Order of two Bloch levels at M in a hexagonal lattice with space group P6₃cm

A particle in the infinite continuum has H = −∇² + V, with

V = C₁ + 0.6 C₂
C₁ = [sin(2x − y) − sin(x − 2y) − sin(x + y)] cos z
C₂ = [cos x + cos y + cos(x − y)] sin 2z

The coordinates are the phases bᵢ·r of the cell's reciprocal basis, so ∇² = ∂x² + ∂x∂y + ∂y² + 1.5∂z², with energies in units of ħ²b₁²/2m. Reciprocal vectors G = (h, j, l) have integer entries, and |G|² = h² + hj + j² + 1.5l².

At Bloch vector k = (1/2, 0, 0), sector A is even under (x, y, z) → (−x, −x + y, z) and (−x, −y, z + π). Sector B is odd under (−x, −x + y, z) and (−x, −y, z + π). Bound their lowest levels, E_A and E_B, and Δ = E_B − E_A.

Bounds are rounded outwards (lower ones down, upper ones up), and each term in a sum's upper bound is rounded up. Percentages, and bounds on Δ for this V, come from the printed numbers.

Term by term V ≥ −(1×3 + 0.6×3) = −4.8, and subdividing the cell proves V ≥ v = −2.6.

Sector A has symmetrized waves of kinetic energy 0.25, 0.75, 1.75, …, of which eight are needed.

function | kinetic energy t | mean square
f₁ = cos(x/2) | 0.25 | 1/2
f₂ = sin(3x/2 − y) cos z − sin(x/2 + y) cos z | 3.25 | 1/2
f₃ = sin(3x/2 − 2y) cos z + sin(x/2 − 2y) cos z | 4.75 | 1/2
f₄ = sin(5x/2 − y) cos z − sin(3x/2 + y) cos z | 6.25 | 1/2
f₅ = cos(x/2) sin 2z | 6.25 | 1/4
f₆ = cos(x/2 − y) sin 2z | 6.75 | 1/4
f₇ = cos(3x/2 − y) sin 2z + cos(x/2 + y) sin 2z | 7.75 | 1/2
f₈ = cos(3x/2) sin 2z | 8.25 | 1/4

C₁f₁ = (1/2) f₂ − (1/2) f₃ + (1/2) f₄
C₂f₁ = (1/2) f₅ + f₆ + (1/2) f₇ + (1/2) f₈
Vf₁ = 0.5 f₂ − 0.5 f₃ + 0.5 f₄ + 0.3 f₅ + 0.6 f₆ + 0.3 f₇ + 0.3 f₈

So f₁ has energy θ = 0.25, and squared couplings (after normalization) w₂ = 0.5² = 0.25, w₃ = 0.5² = 0.25, w₄ = 0.5² = 0.25, w₅ = 0.3²/2 = 0.045, w₆ = 0.6²/2 = 0.18, w₇ = 0.3² = 0.09 and w₈ = 0.3²/2 = 0.045. W = V − v is nonnegative with mean 2.6 in f₁, so Cauchy–Schwarz gives W ≥ |Wf₁⟩⟨Wf₁|/⟨f₁, Wf₁⟩ (Aronszajn). This rank-one term lifts the lowest level of −∇² + v from −2.35 to at least E, for any E between that and the next level, −1.85, at which Σ w/(t + v − E) ≤ 2.6²/(E + 2.35) − 2.6. At E = −1.86 the left side is 0.25/2.51 + 0.25/4.01 + 0.295/5.51 + 0.18/6.01 + 0.09/7.01 + 0.045/7.51 ≤ 0.100 + 0.063 + 0.054 + 0.030 + 0.013 + 0.006 = 0.266 and the right is at least 11.195, so E_A ≥ −1.86. V averages 0 in f₂, so f₁ + u f₂ has energy (0.25 + u + 3.25 u²)/(1 + u²), and u = −0.16 gives E_A ≤ 0.17.

Sector B starts at t = 0.25, 1.75, 2.25, …, of which seven are needed.

function | t | mean square
g₁ = sin(x/2) | 0.25 | 1/2
g₂ = cos(3x/2 − y) cos z − cos(x/2 + y) cos z | 3.25 | 1/2
g₃ = cos(3x/2 − 2y) cos z − cos(x/2 − 2y) cos z | 4.75 | 1/2
g₄ = cos(5x/2 − y) cos z − cos(3x/2 + y) cos z | 6.25 | 1/2
g₅ = sin(x/2) sin 2z | 6.25 | 1/4
g₆ = sin(3x/2 − y) sin 2z + sin(x/2 + y) sin 2z | 7.75 | 1/2
g₇ = sin(3x/2) sin 2z | 8.25 | 1/4

C₁g₁ = (1/2) g₂ + (1/2) g₃ − (1/2) g₄
C₂g₁ = −(1/2) g₅ + (1/2) g₆ + (1/2) g₇
Vg₁ = 0.5 g₂ + 0.5 g₃ − 0.5 g₄ − 0.3 g₅ + 0.3 g₆ + 0.3 g₇

Here θ = 0.25, and w₂ = 0.5² = 0.25, w₃ = 0.5² = 0.25, w₄ = 0.5² = 0.25, w₅ = 0.3²/2 = 0.045, w₆ = 0.3² = 0.09 and w₇ = 0.3²/2 = 0.045. Now W has mean 2.6, and E = −0.86 lies between −2.35 and −0.85. The sum is 0.25/1.51 + 0.25/3.01 + 0.295/4.51 + 0.09/6.01 + 0.045/6.51 ≤ 0.166 + 0.084 + 0.066 + 0.015 + 0.007 = 0.338, against 2.6²/1.49 − 2.6 ≥ 1.936, so E_B ≥ −0.86. V averages 0 in g₂, so g₁ + u g₂ has energy (0.25 + u + 3.25 u²)/(1 + u²), and u = −0.16 gives E_B ≤ 0.17.

So far −1.03 ≤ Δ ≤ 2.03, which leaves the order open. Now let P project on a sector's n functions of least kinetic energy, listed above or not. Ritz's upper bound ignores the rest. Schur's lower bound keeps the couplings to them, but lowers V to −2.6 among them. Aronszajn's lowers W = V + 2.6 ≥ 0 to WP(PWP)⁻¹PW, and also bounds the second level, which Temple's inequality needs.

sector | n | Ritz (upper) | Schur | Aronszajn | Temple | (upper − best lower)/splitting | time
A | 1 | 0.25 | −1.86 | −1.86 | no bound | 9185% | 4 ms
A | 3 | 0.25 | −0.47 | −0.42 | no bound | 2917% | 4 ms
A | 9 | 0.17 | −0.10 | −0.07 | −2.60 | 1045% | 5 ms
A | 23 | 0.036 | 0.004 | 0.006 | −0.331 | 131% | 7 ms
A | 51 | 0.0156 | 0.0140 | 0.0141 | −0.0257 | 6.5% | 12 ms
A | 115 | 0.01444 | 0.01427 | 0.01428 | 0.00776 | 0.70% | 33 ms
A | 265 | 0.01429495 | 0.01429474 | 0.01429474 | 0.01427739 | 0.00091% | 0.1 s
B | 1 | 0.25 | −0.86 | −0.86 | no bound | 4832% | 2 ms
B | 3 | 0.25 | −0.27 | −0.19 | −2.08 | 1915% | 2 ms
B | 9 | 0.11 | −0.01 | 0.00 | −0.23 | 479% | 3 ms
B | 20 | 0.047 | 0.033 | 0.034 | −0.012 | 57% | 6 ms
B | 47 | 0.03802 | 0.03715 | 0.03716 | 0.02933 | 3.7% | 9 ms
B | 112 | 0.037281 | 0.037265 | 0.037266 | 0.037027 | 0.065% | 26 ms
B | 235 | 0.03726727 | 0.03726708 | 0.03726708 | 0.03726273 | 0.00083% | 0.1 s

Hence 0.02297213 ≤ Δ ≤ 0.02297253, and A is lower. Among all the levels at this k (uncertified), E_A is band 1 and E_B is band 2.

First-order perturbation theory gives Δ = 0, missing the splitting. Second order gives 0.25 − 0.25/3 − 0.25/4.5 − 0.295/6 − 0.18/6.5 − 0.09/7.5 − 0.045/8 ≈ 0.0166 for A, which is provably too high, by about 10% of |Δ|. For B it gives 0.25 − 0.25/3 − 0.25/4.5 − 0.295/6 − 0.09/7.5 − 0.045/8 ≈ 0.0443, which is provably too high, by about 31% of |Δ|.

By Hellmann–Feynman, ⟨C⟩ is a level's slope in that term's amplitude. Every term has mean 0 in f₁ and g₁. The means in the converged states are uncertified, and the last column is proved.

term | mean in state A | in state B | Δ without the term
C₁ | −0.38 | −0.39 | [0.0304, 0.0305]
C₂ | −0.16 | −0.08 | [−0.000001, 0.000001]